Spectral gap of a quantum graph with eleven vertices and 17 wires

The wires are AJ, BD, BE, CK, DE, EF, FH, FI of length 1; AB, CH, DG, GI of length 2; AG, BC, GH, HJ, IJ of length 4. The Hamiltonian is −d²/dx², with ψ continuous and outgoing slopes that add up to zero at each vertex, so λ₁ = 0. Bound the gap λ₂. Which wire's length matters most?

Bounds are rounded outwards (lower ones down, upper ones up). Percentages and ratios come from the printed bounds.

Cutting CK disconnects the graph, so rearrangement compares it only with an interval of the same length 36 (Nicaise): λ₂ ≥ π²/1296 ≥ 0.00761.

From above, take ψ linear on each wire, with A = −3, B = 1, C = 9, D = 0, E = 0, F = 0, G = −2, H = 2, I = −2, J = −4, K = 10.

wire | ℓ | ∫ψ′² | ∫ψ | ∫ψ²
AB | 2 | 8 | −2 | 14/3
AG | 4 | 1/4 | −10 | 76/3
AJ | 1 | 1 | −7/2 | 37/3
BC | 4 | 16 | 20 | 364/3
BD | 1 | 1 | 1/2 | 1/3
BE | 1 | 1 | 1/2 | 1/3
CH | 2 | 49/2 | 11 | 206/3
CK | 1 | 1 | 19/2 | 271/3
DE | 1 | 0 | 0 | 0
DG | 2 | 2 | −2 | 8/3
EF | 1 | 0 | 0 | 0
FH | 1 | 4 | 1 | 4/3
FI | 1 | 4 | −1 | 4/3
GH | 4 | 4 | 0 | 16/3
GI | 2 | 0 | −4 | 8
HJ | 4 | 9 | −4 | 16
IJ | 4 | 1 | −12 | 112/3
all | 36 | 307/4 | 4 | 1186/3

With its mean removed, λ₂ ≤ (307/4)/(1186/3 − 4²/36) = 2763/14216 ≤ 0.1944.

On all such functions, ∫ψ′² − 0.18∫ψ² has the diagonal (1.33, 2.27, 1.33, 2.26, 2.82, 2.82, 0.78, 1.34, 1.33, 0.96, 0.94) and the off-diagonals −1.03 for ℓ = 1, −0.56 for ℓ = 2 and −0.37 for ℓ = 4. Of its pivots 1.33, 2.03, 1.26, 1.71, 0.813, 1.51, −0.627, 2.53, 1.90, 0.752, 0.048, one is negative, so these functions' gap exceeds 0.18. The rest of a general ψ vanishes at the vertices, adds its energy without a cross term, and costs at least π²/16. By Cauchy–Schwarz, 1/λ₂ ≤ 1/0.18 + 16/π², so λ₂ ≥ 0.1393. Dividing the wires into equal elements, the same two arguments give:

length | nodes | lower | upper | width/upper | time
1 | 30 | 0.1669 | 0.1699 | 1.8% | 2 ms
1/2 | 66 | 0.16732 | 0.16805 | 0.43% | 3 ms
1/4 | 138 | 0.16742 | 0.16761 | 0.11% | 20 ms
1/8 | 282 | 0.167448 | 0.167494 | 0.027% | 70 ms

On a wire of length ℓ, a solution of energy k² is fixed by its end values, which allows an exact count. The number of levels below k² is Σ⌊kℓ/π⌋ plus the number of negative Gaussian pivots of the vertex matrix with diagonal Σ cot kℓ and off-diagonals −1/sin kℓ.

Here every kℓ is below π, so only the pivots count.

k | pivots, A to K | count
0.40921 | 3.18, 4.89, 2.97, 4.17, 1.90, 3.59, −2.31, 5.12, 4.13, 1.69, 5.6×10⁻⁵ | 1
0.40922 | 3.18, 4.89, 2.97, 4.17, 1.90, 3.59, −2.31, 5.12, 4.13, 1.69, −6.0×10⁻⁵ | 2

The count alone gives 0.1674528 ≤ λ₂ ≤ 0.1674611, and its lower bound is 22 times the first one.

Shortening a wire cannot lower λ₂. Here each in turn loses a length of 1/2.

wire | trial ψ at its vertices | new λ₂ ≥ | new λ₂ ≤ | change of midpoint
BC | 1, 9 | 0.18057 | 0.18058 | +7.8%
CH | 9, 2 | 0.18546 | 0.18547 | +11%
HJ | 2, −4 | 0.17031 | 0.17032 | +1.7%
AB | −3, 1 | 0.17270 | 0.17271 | +3.1%
GH | −2, 2 | 0.16885 | 0.16886 | +0.83%
DG | 0, −2 | 0.16918 | 0.16919 | +1.0%
FH | 0, 2 | 0.17096 | 0.17097 | +2.1%
FI | 0, −2 | 0.17281 | 0.17282 | +3.2%
IJ | −2, −4 | 0.17037 | 0.17038 | +1.7%
AG | −3, −2 | 0.16995 | 0.16996 | +1.5%
AJ | −3, −4 | 0.16969 | 0.16971 | +1.3%
BD | 1, 0 | 0.16847 | 0.16848 | +0.61%
BE | 1, 0 | 0.16792 | 0.16793 | +0.28%
CK | 9, 10 | 0.18154 | 0.18155 | +8.4%
DE | 0, 0 | 0.16761 | 0.16762 | +0.09%
EF | 0, 0 | 0.16758 | 0.16759 | +0.08%
GI | −2, −2 | 0.16830 | 0.16831 | +0.51%

Among these, the largest rise is 11%, for CH.